The lowest energy per electron in the attractive Hubbard model on the martini lattice

Spin-½ electrons move on an infinite two-dimensional lattice with sites A, B, C and D in each cell. Each cell's bonds, with the far end's cell offset in brackets, are of two types:
  α (spokes): A–B, C–A(1,0), D–A(0,1), with t = 1
  β (triangles): B–C, B–D, C–D, with t = 0.5
Each site has three bonds.

  H = −Σ_bonds t T_ij + Σ_sites U d_i,

with T_ij = Σ_σ (c†_iσ c_jσ + h.c.), n_i = n_i↑ + n_i↓ and d_i = n_i↑ n_i↓. Here U = −8. What is the least x = x_c for which H + xN ≥ 0 at every electron number N? Then −x_c is the infimum of the energy per electron.

Bounds are rounded outwards (lower ones down, upper ones up), and Lanczos's values of Δ up. Percentages come from the printed bounds.

A lower bound on x_c. A pair of energy Δ shows that x_c ≥ −Δ/2. At wave vector k the one-electron levels solve ε⁴ − 3.75ε² + (0.25 + cos k₁ + cos k₂ + cos(k₁ − k₂))ε + 0.75 − 0.5 cos k₁ − 0.5 cos k₂ − 0.5 cos(k₁ − k₂) = 0. Apply 2 c†_A↑ c†_A↓ + c†_B↑ c†_B↓ + c†_C↑ c†_C↓ + c†_D↑ c†_D↓, summed over the cells R with phase exp(ik·R) at k = (0, 0), to the empty lattice. Lanczos's recursion from this state has the diagonal elements −8, −0.1, −1478/8695, ≈−1.2464, ≈−2.2575 and squared couplings 60/7, 1739/350, ≈3.2809, ≈6.8357. Numbers marked ≈ are rounded from exact fractions, which the later steps use. Two vectors give Δ = −4.05 − √(15.6025 + 60/7) ≤ −8.9666, and further ones −9.0248, −9.0278 and −9.0283.
A larger basis has every configuration, up to translation, that H reaches in a few steps from a pair within one site. With 160 of them, the lowest Δ is about −9.029 at k = (0, 0), −9.003 at (0, π/2), −8.972 at (0, π), −8.996 at (π/3, −π/3), −8.964 at (2π/3, −2π/3), −8.989 at (2π/3, 2π/3) and −8.972 at (π, π/2). At k = (0, 0) the proved bounds are:
steps | configurations | x_c is at least
1 | 16 | 4.4848
2 | 34 | 4.5131
3 | 64 | 4.5144
4 | 112 | 4.5145
Going on to 838 configurations adds nothing at this precision.
One electron at k = (0, 0) has energy at most −2.3027, so x_c ≥ 2.3027, which is no better.

An upper bound. Spread the terms of one cell of H + xN over equivalent places in a cluster operator h, or in several (I, II, …). The whole is then a positive sum of symmetric copies of these, so if the empty state is lowest in each, it is an exact ground state. The table has the least x for which this was proved, with each type of term's total shared equally and with the shares optimized. In equal sharing, each of several clusters counts once for every symmetric copy that it has per cell. The equivalent sites are B ~ C ~ D. Sites are named by position, so B10 is site B of cell (1,0).
row | sites | bonds | equal weights | optimized | excess over 4.5145 | seconds
(a) | A00 B00; B00 C00 | 1α; 1β | 5.606 | 5.042 | 12% | <0.1
(b) | A00 B00 C00 | 1α 1β | 5.224 | 4.765 | 5.5% | <0.1
(c) | A00 B00 C00 D00 | 1α 3β | 5.638 | 4.714 | 4.4% | <0.1
(d) | A00 B00 C00 D00 A01 | 2α 3β | 4.960 | 4.702 | 4.2% | 0.1
(e) | A00 B00 C00 D00 A01 A10 | 3α 3β | 4.696 | 4.696 | 4.0% | 0.1
(f) | B00 C00 D00 A01 B01 A10 B10 | 4α 3β | 4.741 | 4.603 | 2.0% | 0.7
(g) | A00 B00 C00 D00 A01 B01 A10 | 4α 3β | 4.839 | 4.600 | 1.9% | 1
(h) | A01 B01 C01 D01 A02 D10 A11 B11 | 5α 3β | 4.915 | 4.537 | 0.50% | 4

Row (a), with sites numbered from 1 as listed, has bonds α 12 in I and β 12 in II. At x = 5.05, take
  h on I = −3 T_12 − 8 d_1 − 15.601 d_2 + 5.05 n_1 + 9.371 n_2.
  h on II = −1.5 T_12 − 8.399(d_1 + d_2)/2 + 5.779(n_1 + n_2)/2.
With 1, 2, … electrons the lowest levels are all positive: about 3.51, 0.02, 6.41, 5.24 on I; 1.39, 0.02, 2.97, 3.16 on II. So x_c ≤ 5.05. The table's 5.042 has a separate certificate, not shown, with less rounded coefficients.

Row (b) has bonds α 12, β 23. At x = 4.77, take
  h = −3 T_12 − 1.5 T_23 − 8 d_1 − 24.46 d_2 + 0.46 d_3 + 4.77 n_1 + 14.118 n_2 + 0.192 n_3.
The levels are all positive: about 0.008, 0.01, 0.20, 0.71, 5.26, 6.16. So x_c ≤ 4.77. The table's 4.765 has a separate certificate.

Row (c) has bonds α 12, β 23 24 34. At x = 4.72, take
  h = −3 T_12 − 1.605(T_23 + T_24)/2 + 0.105 T_34 − 8 d_1 − 24 d_2 + 4.72 n_1 + 13.935 n_2 + 0.225(n_3 + n_4)/2.
The levels are all positive: about 0.008, 0.01, 0.02, 0.03, 0.23, 0.38, 5.38, 5.76. So x_c ≤ 4.72. The table's 4.714 has a separate certificate.

Row (h) is best, and equal weights reach only 4.696. Result: 4.5145 ≤ x_c ≤ 4.537. So no larger complex can lie more than 0.0225 per electron below the best of the trial states. The upper bound comes from row (h), by a separate certificate that is not shown.